Model of an ion on sidebands of two modes with a Stark term: third level of a sector

A doublet (σz = ±1, σ₊ = σ₋† = |↑⟩⟨↓|) couples to untruncated oscillators a and b. In units of a's quantum,
H = a†a + b†b + σz + 0.5σz a†a + 0.25(a²σ₊ + a†²σ₋) + 0.4(b†σ₊ + bσ₋).
Enclose the third-lowest eigenvalue E among the states that H connects to |0,0,↓⟩ (no quanta in a, none in b).

Bounds are rounded outwards (lower ones down, upper ones up). Gaps and percentage errors come from the printed numbers.

a²σ₊ annihilates |0,0,↓⟩, and b†σ₊ and a†²σ₋ alternately generate |0,0,↓⟩, |0,1,↑⟩, |2,1,↓⟩, |2,2,↑⟩, |4,2,↓⟩, …. In this chain d(n) = ⟨n|H|n⟩ and β(n) = ⟨n−1|H|n⟩², counting sites from 0.
|2j,j,↓⟩: d(2j) = 2j + j − 1 − 0.5(2j) = 2j − 1, β(2j) = 0.0625(2j)(2j−1).
|2j,j+1,↑⟩: d(2j+1) = 2j + (j+1) + 1 + 0.5(2j) = 4j + 2, β(2j+1) = 0.16(j+1).
Thus d = −1, 2, 1, 6, 3, 10, 5, 14, … and β = 0, 0.16, 0.125, 0.32, 0.75, 0.48, 1.875, 0.64, ….

For any weight q > 0, a link can lower the energy by at most qψ(n)² + (β/q)ψ(n−1)², by a completed square. So H ≥ diag R, with R(n) = d(n) − q(n) − β(n+1)/q(n+1) and q(0) = 0. For the tail, q(2j) = 0.125(2j) and q(2j+1) = j+1 give
R(2j) = 2j − 1 − 0.125(2j) − 0.16 = 1.75j − 1.16,
R(2j+1) = 4j + 2 − (j+1) − 0.5(2j+1) = 2j + 0.5.
Beyond site 5, R(n) ≥ R(6) = 4.09 ≥ x = 2.149, so there the pivots of H − x, eliminated inwards by p(n) = d(n) − x − β(n+1)/p(n+1), are at least q(n). From q(6) = 0.75, rounding down:
p(5): 7.851 − 1.875/0.75 → 5.351
p(4): 0.851 − 0.48/5.351 → 0.761
p(3): 3.851 − 0.75/0.761 → 2.865
p(2): −1.149 − 0.32/2.865 → −1.261
p(1): −0.149 + 0.125/1.261 → −0.05
p(0): −3.149 + 0.16/0.05 → 0.051
With two negative pivots, Sylvester's law of inertia allows at most two levels below x, so E ≥ 2.149.

Cutting the chain after site 5 can only raise each level (Ritz). At x = 2.151, rounding up:
p(5): 7.849 → 7.849
p(4): 0.849 − 0.48/7.849 → 0.788
p(3): 3.849 − 0.75/0.788 → 2.898
p(2): −1.151 − 0.32/2.898 → −1.261
p(1): −0.151 + 0.125/1.261 → −0.051
p(0): −3.151 + 0.16/0.051 → −0.013
Three are negative, so E < 2.151.

Likewise, with more digits and enough sites to converge, for levels 1 to 4:
level | uncoupled | lower | upper
1 | −1 | −1.0535 | −1.0534
2 | 1 | 0.8337 | 0.8338
3 | 2 | 2.1499 | 2.1500
4 | 3 | 2.7111 | 2.7112
Levels 3 and 4 stay at least 0.561 apart.

Levels 2 to 4 have the mean spacing D ≈ 0.939. Each row is a separate certificate, whose pivots keep more digits than the worked ones.
last site kept | lower (pivots) | upper (chain cut there) | gap/D | time
2 | 2.146 | 2.159 | 0.014 | 3 ms
3 | 2.1481 | 2.1520 | 0.0042 | 3 ms
4 | 2.14958 | 2.15016 | 6.2e-4 | 3 ms
5 | 2.149875 | 2.149974 | 1.1e-4 | 3 ms
7 | 2.14995425 | 2.14995443 | 1.9e-7 | 3 ms
8 | 2.1499544027 | 2.1499544038 | 1.2e-9 | 3 ms

The uncertified eigenvector's largest weights are 90.8% on |0,1,↑⟩ and 7.1% on |2,1,↓⟩, with ⟨a†a⟩ ≈ 0.162, ⟨b†b⟩ ≈ 0.992 and ⟨σz⟩ ≈ 0.821. Second-order perturbation theory about site 1 gives 2 + 0.16/3 + 0.125/1 ≈ 2.178, which is too high by 3.0% of D.